Sturmian bounds for H₅⁴⁺ as an evenly spaced chain

Nuclei 1–5, each of charge 1, are fixed on the z axis at 0, 2, 4, 6 and 8. An electron in ℝ³, at distances r₁, …, r₅ from them, has H = −½Δ − 1/r₁ − … − 1/r₅ in atomic units. We enclose its ground energy E.

Bounds are rounded outwards (lower ones down, upper ones up), and the ratios Mv/v up for E's lower bound and down for its upper one. Gaps and percentages of −E come from the printed bounds.

The point group D∞h makes the sites within {1,5} and {2,4} equivalent. The table gives the distances Rᵢⱼ, the potential of the other charges Zⱼ, and ⟨H⟩ (rounded up) in each nucleus's own 1s orbital. Distances, overlaps and matrices are shown rounded, but used unrounded.
site | to 1 | to 2 | to 3 | to 4 | to 5 | Σ Zⱼ/Rᵢⱼ | 1s energy
1 | 0 | 2 | 4 | 6 | 8 | 1.04 | −1.51
2 | 2 | 0 | 2 | 4 | 6 | 1.42 | −1.86
3 | 4 | 2 | 0 | 2 | 4 | 1.50 | −1.94
Site 3 gives E ≤ −1.94, and merging all 5 units of charge gives E ≥ −12.5.

In the inner product of −½Δ + k²/2, k/rᵢ = Σₙ Pᵢₙ/n, where Pᵢₙ projects on the n² Sturmians of shell n about site i (hydrogen orbitals, all with exponent k). So H ≥ −k²/2 exactly when K = Σ ZᵢPᵢₙ/n is at most k (Birman–Schwinger). Past shell N, replacing 1/n by 1/(N+1) raises K and gives a lower bound on E, while replacing it by 0 gives an upper bound. As Σₙ Pᵢₙ = 1, either leaves a finite matrix.

For N = 1, K ≤ 2.5 + ½Σ ZᵢPᵢ₁, and that sum's nonzero eigenvalues are those of Mᵢⱼ = S(Rᵢⱼ)Zⱼ, with the overlap S(R) = (1+kR)e^(−kR). For a positive v, the top one lies between the least and greatest (Mv)ᵢ/vᵢ (Collatz–Wielandt). At k = 3.05, S(2) = 0.016 and the rest are under 0.0005. Here are M, with its columns summed over equivalent sites, and a v:
M | 1,5 | 2,4 | 3 | v | Mv/v
1 | 1.000 | 0.016 | <0.001 | 1 | 1.016
2 | 0.016 | 1.000 | 0.016 | 1 | 1.032
3 | <0.001 | 0.032 | 1 | 1 | 1.032
So K ≤ 2.5 + 1.032/2 ≤ 3.05, and E ≥ −4.65125.
For the upper bound, K ≥ Σ ZᵢPᵢ₁. At k = 1.4, S(2) = 0.231, S(4) = 0.024, S(6) = 0.0021 and the rest are under 0.0005. Here are M, with its columns summed over equivalent sites, and a v:
M | 1,5 | 2,4 | 3 | v | Mv/v
1 | 1.000 | 0.233 | 0.024 | 3 | 1.437
2 | 0.233 | 1.024 | 0.231 | 5 | 1.441
3 | 0.049 | 0.462 | 1 | 6 | 1.409
So K reaches 1.409 ≥ 1.4, and E ≤ −0.98.

More shells, with k tuned, give these bounds in interval arithmetic. Only functions invariant under D∞h are needed, as the ground state is positive.
N | functions | tail 5/(N+1) | lower | upper | gap/(−E) | time
1 | 3 | 5/2 | −4.55 | −1.00 | 172% | 20 ms
2 | 8 | 5/3 | −2.89 | −1.29 | 77% | 10 ms
3 | 16 | 5/4 | −2.39 | −1.58 | 39% | 20 ms
4 | 26 | 1 | −2.21 | −1.77 | 21% | 20 ms
6 | 54 | 5/7 | −2.11 | −1.97 | 6.8% | 20 ms
8 | 92 | 5/9 | −2.084 | −2.040 | 2.1% | 30 ms
12 | 198 | 5/13 | −2.074 | −2.062 | 0.58% | 50 ms
16 | 344 | 5/17 | −2.0714 | −2.0663 | 0.25% | 0.1 s
20 | 530 | 5/21 | −2.0706 | −2.0678 | 0.14% | 0.3 s
From N = 12 to 20 the gap falls like N^−2.8. The upper bound passes site 3's −1.94 by N = 6. An uncertified Ritz calculation in 215 Gaussians gives −2.0695.

A cut only misprices the weight beyond it. Here, uncertified, are the N = 20 trial state's weights ⟨Pᵢₙ⟩ in percent, the Gaussians' ⟨1/rᵢ⟩ = −∂E/∂Zᵢ, and the same derivative of the N = 2 lower bound.
site | n=1 | 2 | 3 | 4 | 5 | 6 | 7 | n>7 | ⟨1/rᵢ⟩ | at N=2
1 | 1.5 | 4.4 | 11.3 | 17.6 | 18.5 | 16.5 | 11.9 | 18.3 | 0.288 | 0.817
2 | 21.1 | 19.1 | 22.6 | 17.5 | 9.4 | 3.9 | 2.3 | 4.1 | 0.603 | 1.11
3 | 47.8 | 25.8 | 16.1 | 5.3 | 3.2 | <0.1 | 0.7 | 1.1 | 0.898 | 1.27
So ⟨−½Δ⟩ ≈ −2.070 + 2×0.288 + 2×0.603 + 0.898 ≈ 0.61. Cutting only some sites from 20 shells to 2 drops the lower bound from −2.071 to −2.514 for {1,5} (21% of −E), −2.232 for {2,4} (7.8%) and −2.095 for {3} (1.2%).

Taking one nucleus away, with the others fixed, releases its repulsion less the rise in E:
removed | N | new E | repulsion lost | net energy released
1 | 16 | [−1.8322, −1.8291] | [1.0416, 1.0417] | [0.8001, 0.8061]
2 | 16 | [−1.7009, −1.6957] | [1.4166, 1.4167] | [1.0417, 1.0498]
3 | 16 | [−1.4795, −1.4720] | 1.5 | [0.901, 0.912]
Losing nucleus 2 provably releases most among these.